Exact dimer ground states of a spin-½ chain with two dimers per cell

Each cell n ∈ ℤ has spins aₙ, bₙ, cₙ and dₙ of length ½ (ħ = 1), in that order. With Tₙ = aₙ + bₙ and Uₙ = cₙ + dₙ,

H = D + λV, D = Σₙ [0.5 Tₙ² + 0.5 Uₙ²], V = Σₙ [dₙ·Tₙ₊₁ + bₙ₊₁·Uₙ − cₙ₊₁·Uₙ].

Singlets on these dimers have energy 0. Bracket the range −λ₋ ≤ λ ≤ λ₊ in which no state is lower.

Bounds are rounded outwards (lower ones down, upper ones up), but values after ≈ are rounded to the nearest. Percentages come from the printed bounds.

If C is a spin, or a sum of spins, outside a dimer of total spin T, and has length at most ℓ, then −r T²/2 ≤ C·T ≤ ℓ T²/2, with r = 1 for ℓ = ½ and ℓ + 1 otherwise, the triplet being the worst case. H ≥ 0 as long as each dimer's term in D pays for its terms in λV.

For λ > 0, the terms of V, grouped by dimer, obey dₙ₋₁·Tₙ ≥ −Tₙ²/2 and bₙ₊₁·Uₙ − cₙ₊₁·Uₙ ≥ −(1 + 1/2) Uₙ²/2, so λ₊ ≥ 2/3. H is also the sum of the translates of

0.5 T₂² + 0.5 U₁² + λ[d₁·T₂ + b₂·U₁ − c₂·U₁],

which on c₁…c₂ first turns negative at |λ| = 0.8338 for total spin ½ and 0.8219 for 3/2 (and no sooner for any other), so λ₊ ≥ 0.821.

Any state with ⟨λV⟩ < 0 wins once |λ| > ⟨D⟩/|⟨V⟩|. Trial states that gained little or nothing are left out. As a product state that repeats every cell, couple d₁ with b₂ to a singlet, so that ⟨d₁·b₂⟩ = −3/4; point a₁, c₁ up. Per cell this has ⟨D⟩ = 3/2 and ⟨V⟩ = −7/4, so λ₊ ≤ 6/7 ≈ 0.8571. The best state of a finite run, with singlets elsewhere, gives λ₊ ≤ 0.8549 on c₁…b₄ (total spin 1). Matrix-product states of bond dimension χ give λ₊ ≤ 1.7932/2.1295 ≤ 0.8421 (χ = 4) and 1.4410/1.7502 ≤ 0.8234 (χ = 8). Sharing each term among its copies in a cluster, equally or optimally, gives these lower bounds on λ₊:

best cluster tried of each length | equal shares | optimized | short of 0.8234 by | time
c₁…c₂ | 0.8219 | 0.8219 | 0.18% | 0.02 s
b₁…c₂ | 0.8219 | 0.8219 | 0.18% | 0.02 s
a₁…c₂ | 0.614 | 0.8219 | 0.18% | 0.03 s
d₁…c₃ | 0.779 | 0.8219 | 0.18% | 0.03 s
c₁…c₃ | 0.8219 | 0.8225 | 0.11% | 0.06 s
b₁…c₃ | 0.8219 | 0.8225 | 0.11% | 0.2 s
a₁…c₃ | 0.689 | 0.8225 | 0.11% | 0.6 s
d₁…c₄ | 0.795 | 0.8225 | 0.11% | 3 s

So 0.8225 ≤ λ₊ ≤ 0.8234. The lower bound comes from the row c₁…c₃, and the upper from the state with χ = 8, by separate certificates that are not printed.

For λ < 0, the terms of −V, grouped by dimer, obey −dₙ₋₁·Tₙ ≥ −(1/2) Tₙ²/2 and cₙ₊₁·Uₙ − bₙ₊₁·Uₙ ≥ −(1 + 1/2) Uₙ²/2, so λ₋ ≥ 2/3. H is also the sum of the translates of

0.5 T₂² + 0.5 U₁² + λ[d₁·T₂ + b₂·U₁ − c₂·U₁],

which on c₁…c₂ first turns negative at |λ| = 0.8271 for total spin ½, 1.0592 for 3/2 and 4.0000 for 5/2, so λ₋ ≥ 0.827.

As a product state that repeats every cell, couple a₁ with b₁ to a singlet, so that ⟨a₁·b₁⟩ = −3/4; likewise d₁ with c₂. Per cell this has ⟨D⟩ = 3/4 and ⟨V⟩ = 3/4, so λ₋ ≤ 1. Matrix-product states give λ₋ ≤ 0.9778/1.0461 ≤ 0.9348 (χ = 4), 0.82674/0.95756 ≤ 0.8634 (χ = 8) and 0.78784/0.91692 ≤ 0.8593 (χ = 16). Clusters give these lower bounds on λ₋:

best cluster tried of each length | equal shares | optimized | short of 0.8593 by | time
c₁…c₂ | 0.827 | 0.827 | 3.8% | 0.02 s
b₁…c₂ | 0.827 | 0.827 | 3.8% | 0.01 s
a₁…c₂ | 0.760 | 0.827 | 3.8% | 0.02 s
c₁…b₃ | 0.6949 | 0.839 | 2.4% | 0.05 s
c₁…c₃ | 0.827 | 0.844 | 1.8% | 0.06 s
b₁…c₃ | 0.827 | 0.844 | 1.8% | 0.2 s
a₁…c₃ | 0.7909 | 0.844 | 1.8% | 0.7 s
c₁…b₄ | 0.746 | 0.8507 | 1.0% | 4 s

So 0.8507 ≤ λ₋ ≤ 0.8593. The lower bound comes from the row c₁…b₄, and the upper from the state with χ = 16, by separate certificates that are not printed.